Order of two Bloch levels at k = (1/2, 0, 1/2) in a rhombohedral lattice with space group R3̄

A particle in the infinite continuum has H = −∇² + V, with

V = −0.8 C₁ + 0.5 C₂
C₁ = cos(2x − y) + cos(x − 2y) + cos(x + y)
C₂ = cos(3x − 2y − z) + cos(2x + y + z) + cos(x − 3y + z)

The coordinates are the phases bᵢ·r of the conventional cell's reciprocal basis, so ∇² = ∂x² + ∂x∂y + ∂y² + 0.75∂z², with energies in units of ħ²b₁²/2m. Reciprocal vectors G = (h, j, l) have integer entries with j + l − h divisible by 3, and |G|² = h² + hj + j² + 0.75l².

At Bloch vector k = (1/2, 0, 1/2), sector A is odd under (x, y, z) → (−x, −y, −z). Sector B is even under (−x, −y, −z). Bound their lowest levels, E_A and E_B, and Δ = E_B − E_A.

Bounds are rounded outwards (lower ones down, upper ones up). Percentages, and bounds on Δ for this V, come from the printed numbers.

Term by term, V ≥ v = −(0.8×3 + 0.5×3) = −3.9.

Sector A has symmetrized waves of kinetic energy 0.4375, 1.9375, 1.9375, …, of which 19 are needed.

function | kinetic energy t | mean square
f₁ = sin(x/2 + z/2) | 0.4375 | 1/2
f₂ = sin(3x/2 − y − z/2) | 1.9375 | 1/2
f₃ = sin(x/2 + y − z/2) | 1.9375 | 1/2
f₄ = sin(3x/2 − 2y + z/2) | 3.4375 | 1/2
f₅ = sin(x/2 − 2y − z/2) | 3.4375 | 1/2
f₆ = sin(5x/2 − y + z/2) | 4.9375 | 1/2
f₇ = sin(3x/2 + y + z/2) | 4.9375 | 1/2
f₈ = sin(5x/2 − z/2) | 6.4375 | 1/2
f₉ = sin(5x/2 − 2y − 3z/2) | 6.9375 | 1/2
f₁₀ = sin(x/2 + 2y + 3z/2) | 6.9375 | 1/2
f₁₁ = sin(x/2 + 2y − 3z/2) | 6.9375 | 1/2
f₁₂ = sin(5x/2 − 3y − z/2) | 7.9375 | 1/2
f₁₃ = sin(x/2 − 3y + z/2) | 7.9375 | 1/2
f₁₄ = sin(3x/2 − 3y + 3z/2) | 8.4375 | 1/2
f₁₅ = sin(7x/2 − 2y − z/2) | 9.4375 | 1/2
f₁₆ = sin(5x/2 + y + 3z/2) | 11.4375 | 1/2
f₁₇ = sin(7x/2 + z/2) | 12.4375 | 1/2
f₁₈ = sin(5x/2 − 4y + z/2) | 12.4375 | 1/2
f₁₉ = sin(9x/2 − 3y − 3z/2) | 17.4375 | 1/2

C₁f₁ = −(1/2) f₂ − (1/2) f₃ + (1/2) f₄ − (1/2) f₅ + (1/2) f₆ + (1/2) f₇
C₂f₁ = −(1/2) f₇ − (1/2) f₉ − (1/2) f₁₃ + (1/2) f₁₄ + (1/2) f₁₅ + (1/2) f₁₆
Vf₁ = 0.4 f₂ + 0.4 f₃ − 0.4 f₄ + 0.4 f₅ − 0.4 f₆ − 0.65 f₇ − 0.25 f₉ − 0.25 f₁₃ + 0.25 f₁₄ + 0.25 f₁₅ + 0.25 f₁₆
C₁f₂ = −(1/2) f₁ + (1/2) f₃ + (1/2) f₅ + (1/2) f₈ + (1/2) f₁₂ + (1/2) f₁₅
C₂f₂ = −(1/2) f₂ − (1/2) f₁₀ + (1/2) f₁₁ + (1/2) f₁₇ + (1/2) f₁₈ + (1/2) f₁₉
Vf₂ = 0.4 f₁ − 0.25 f₂ − 0.4 f₃ − 0.4 f₅ − 0.4 f₈ − 0.25 f₁₀ + 0.25 f₁₁ − 0.4 f₁₂ − 0.4 f₁₅ + 0.25 f₁₇ + 0.25 f₁₈ + 0.25 f₁₉

So f₁ has energy θ = 0.4375, and squared couplings (after normalization) w₂ = 0.4² = 0.16, w₃ = 0.4² = 0.16, w₄ = 0.4² = 0.16, w₅ = 0.4² = 0.16, w₆ = 0.4² = 0.16, w₇ = 0.65² = 0.4225, w₉ = 0.25² = 0.0625, w₁₃ = 0.25² = 0.0625, w₁₄ = 0.25² = 0.0625, w₁₅ = 0.25² = 0.0625 and w₁₆ = 0.25² = 0.0625. Orthogonal to f₁ and f₂, H ≥ t + v ≥ 1.9375 − 3.9 = −1.9625. So E = −2.11 is a lower bound if the Schur complement of H − E on f₁ and f₂ is nonnegative. Each other function lowers that by at most the product of its couplings over t + v − E, which leaves 1/2 × [[a, b], [b, c]], with
a = 2.5475 − 0.16/0.1475 − 0.32/1.6475 − 0.5825/3.1475 − 0.0625/5.1475 − 0.0625/6.1475 − 0.0625/6.6475 − 0.0625/7.6475 − 0.0625/9.6475 ≥ 1.037
c = 3.7975 − 0.16/0.1475 − 0.16/1.6475 − 0.16/4.6475 − 0.125/5.1475 − 0.16/6.1475 − 0.16/7.6475 − 0.125/10.6475 − 0.0625/15.6475 ≥ 2.494
|b| = |0.4 + 0.16/0.1475 + 0.16/1.6475 + 0.1/7.6475| ≤ 1.595
As a > 0 and ac ≥ b², E_A ≥ −2.11. From above, f₁ + u f₂ has energy (0.4375 + 0.8 u + 1.6875 u²)/(1 + u²), and u = −0.29 gives E_A ≤ 0.33.

Sector B starts at t = 0.4375, 1.9375, 1.9375, …, of which 19 are needed.

function | t | mean square
g₁ = cos(x/2 + z/2) | 0.4375 | 1/2
g₂ = cos(3x/2 − y − z/2) | 1.9375 | 1/2
g₃ = cos(x/2 + y − z/2) | 1.9375 | 1/2
g₄ = cos(3x/2 − 2y + z/2) | 3.4375 | 1/2
g₅ = cos(x/2 − 2y − z/2) | 3.4375 | 1/2
g₆ = cos(5x/2 − y + z/2) | 4.9375 | 1/2
g₇ = cos(3x/2 + y + z/2) | 4.9375 | 1/2
g₈ = cos(5x/2 − z/2) | 6.4375 | 1/2
g₉ = cos(5x/2 − 2y − 3z/2) | 6.9375 | 1/2
g₁₀ = cos(x/2 + 2y + 3z/2) | 6.9375 | 1/2
g₁₁ = cos(x/2 + 2y − 3z/2) | 6.9375 | 1/2
g₁₂ = cos(5x/2 − 3y − z/2) | 7.9375 | 1/2
g₁₃ = cos(x/2 − 3y + z/2) | 7.9375 | 1/2
g₁₄ = cos(3x/2 − 3y + 3z/2) | 8.4375 | 1/2
g₁₅ = cos(7x/2 − 2y − z/2) | 9.4375 | 1/2
g₁₆ = cos(5x/2 + y + 3z/2) | 11.4375 | 1/2
g₁₇ = cos(7x/2 + z/2) | 12.4375 | 1/2
g₁₈ = cos(5x/2 − 4y + z/2) | 12.4375 | 1/2
g₁₉ = cos(9x/2 − 3y − 3z/2) | 17.4375 | 1/2

C₁g₁ = (1/2) g₂ + (1/2) g₃ + (1/2) g₄ + (1/2) g₅ + (1/2) g₆ + (1/2) g₇
C₂g₁ = (1/2) g₇ + (1/2) g₉ + (1/2) g₁₃ + (1/2) g₁₄ + (1/2) g₁₅ + (1/2) g₁₆
Vg₁ = −0.4 g₂ − 0.4 g₃ − 0.4 g₄ − 0.4 g₅ − 0.4 g₆ − 0.15 g₇ + 0.25 g₉ + 0.25 g₁₃ + 0.25 g₁₄ + 0.25 g₁₅ + 0.25 g₁₆
C₁g₂ = (1/2) g₁ + (1/2) g₃ + (1/2) g₅ + (1/2) g₈ + (1/2) g₁₂ + (1/2) g₁₅
C₂g₂ = (1/2) g₂ + (1/2) g₁₀ + (1/2) g₁₁ + (1/2) g₁₇ + (1/2) g₁₈ + (1/2) g₁₉
Vg₂ = −0.4 g₁ + 0.25 g₂ − 0.4 g₃ − 0.4 g₅ − 0.4 g₈ + 0.25 g₁₀ + 0.25 g₁₁ − 0.4 g₁₂ − 0.4 g₁₅ + 0.25 g₁₇ + 0.25 g₁₈ + 0.25 g₁₉

Here θ = 0.4375, and w₂ = 0.4² = 0.16, w₃ = 0.4² = 0.16, w₄ = 0.4² = 0.16, w₅ = 0.4² = 0.16, w₆ = 0.4² = 0.16, w₇ = 0.15² = 0.0225, w₉ = 0.25² = 0.0625, w₁₃ = 0.25² = 0.0625, w₁₄ = 0.25² = 0.0625, w₁₅ = 0.25² = 0.0625 and w₁₆ = 0.25² = 0.0625. Keeping g₁ and g₂, with E = −2.1 below 1.9375 − 3.9:
a = 2.5375 − 0.16/0.1375 − 0.32/1.6375 − 0.1825/3.1375 − 0.0625/5.1375 − 0.0625/6.1375 − 0.0625/6.6375 − 0.0625/7.6375 − 0.0625/9.6375 ≥ 1.073
c = 4.2875 − 0.16/0.1375 − 0.16/1.6375 − 0.16/4.6375 − 0.125/5.1375 − 0.16/6.1375 − 0.16/7.6375 − 0.125/10.6375 − 0.0625/15.6375 ≥ 2.904
|b| = |−0.4 − 0.16/0.1375 − 0.16/1.6375 + 0.1/7.6375| ≤ 1.649
As a > 0 and ac ≥ b², E_B ≥ −2.1. From above, g₁ + u g₂ has energy (0.4375 − 0.8 u + 2.1875 u²)/(1 + u²), and u = 0.22 gives E_B ≤ 0.36.

So far −2.43 ≤ Δ ≤ 2.47, which leaves the order open. Now let P project on a sector's n functions of least kinetic energy, listed above or not. Ritz's upper bound ignores the rest. Schur's lower bound keeps the couplings to them, but lowers V to −3.9 among them. Aronszajn's lowers W = V + 3.9 ≥ 0 to WP(PWP)⁻¹PW, and also bounds the second level, which Temple's inequality needs.

sector | n | Ritz (upper) | Schur | Aronszajn | Temple | (upper − best lower)/splitting | time
A | 1 | 0.44 | −2.12 | −2.02 | no bound | 1075% | 5 ms
A | 3 | 0.18 | −1.47 | −1.47 | no bound | 721% | 5 ms
A | 7 | 0.02 | −0.57 | −0.46 | no bound | 210% | 6 ms
A | 19 | −0.13 | −0.26 | −0.25 | −0.57 | 52% | 7 ms
A | 46 | −0.2054 | −0.2120 | −0.2116 | −0.2590 | 2.7% | 14 ms
A | 106 | −0.21036 | −0.21064 | −0.21063 | −0.21413 | 0.12% | 40 ms
A | 237 | −0.2105965 | −0.2105981 | −0.2105980 | −0.2106327 | 0.00066% | 0.2 s
B | 1 | 0.44 | −2.11 | −2.02 | no bound | 1075% | 5 ms
B | 3 | 0.22 | −1.47 | −1.47 | no bound | 738% | 5 ms
B | 7 | 0.10 | −0.34 | −0.18 | no bound | 122% | 6 ms
B | 19 | 0.040 | 0.003 | 0.005 | −0.105 | 15% | 7 ms
B | 46 | 0.0203 | 0.0177 | 0.0178 | −0.0015 | 1.1% | 14 ms
B | 106 | 0.018343 | 0.018281 | 0.018282 | 0.017425 | 0.027% | 39 ms
B | 237 | 0.01829091 | 0.01829059 | 0.01829059 | 0.01828223 | 0.00014% | 0.1 s

Hence 0.22888709 ≤ Δ ≤ 0.22888891, and A is lower. Among all the levels at this k (uncertified), E_A is band 1 and E_B is band 2.

First-order perturbation theory gives Δ = 0, missing the splitting. Second order gives 0.4375 − 0.32/1.5 − 0.32/3 − 0.5825/4.5 − 0.0625/6.5 − 0.0625/7.5 − 0.0625/8 − 0.0625/9 − 0.0625/11 ≈ −0.0503 for A, which is provably too high, by about 70% of |Δ|. For B it gives 0.4375 − 0.32/1.5 − 0.32/3 − 0.1825/4.5 − 0.0625/6.5 − 0.0625/7.5 − 0.0625/8 − 0.0625/9 − 0.0625/11 ≈ 0.0386, which is provably too high, by about 8.9% of |Δ|.

By Hellmann–Feynman, ⟨C⟩ is a level's slope in that term's amplitude. Every term has mean 0 in f₁ and g₁. The means in the converged states are uncertified.

term | mean in state A | in state B
C₁ | 1.37 | 1.01
C₂ | −0.47 | −0.01

Removing any one term leaves a proved |Δ| ≤ 0.000001.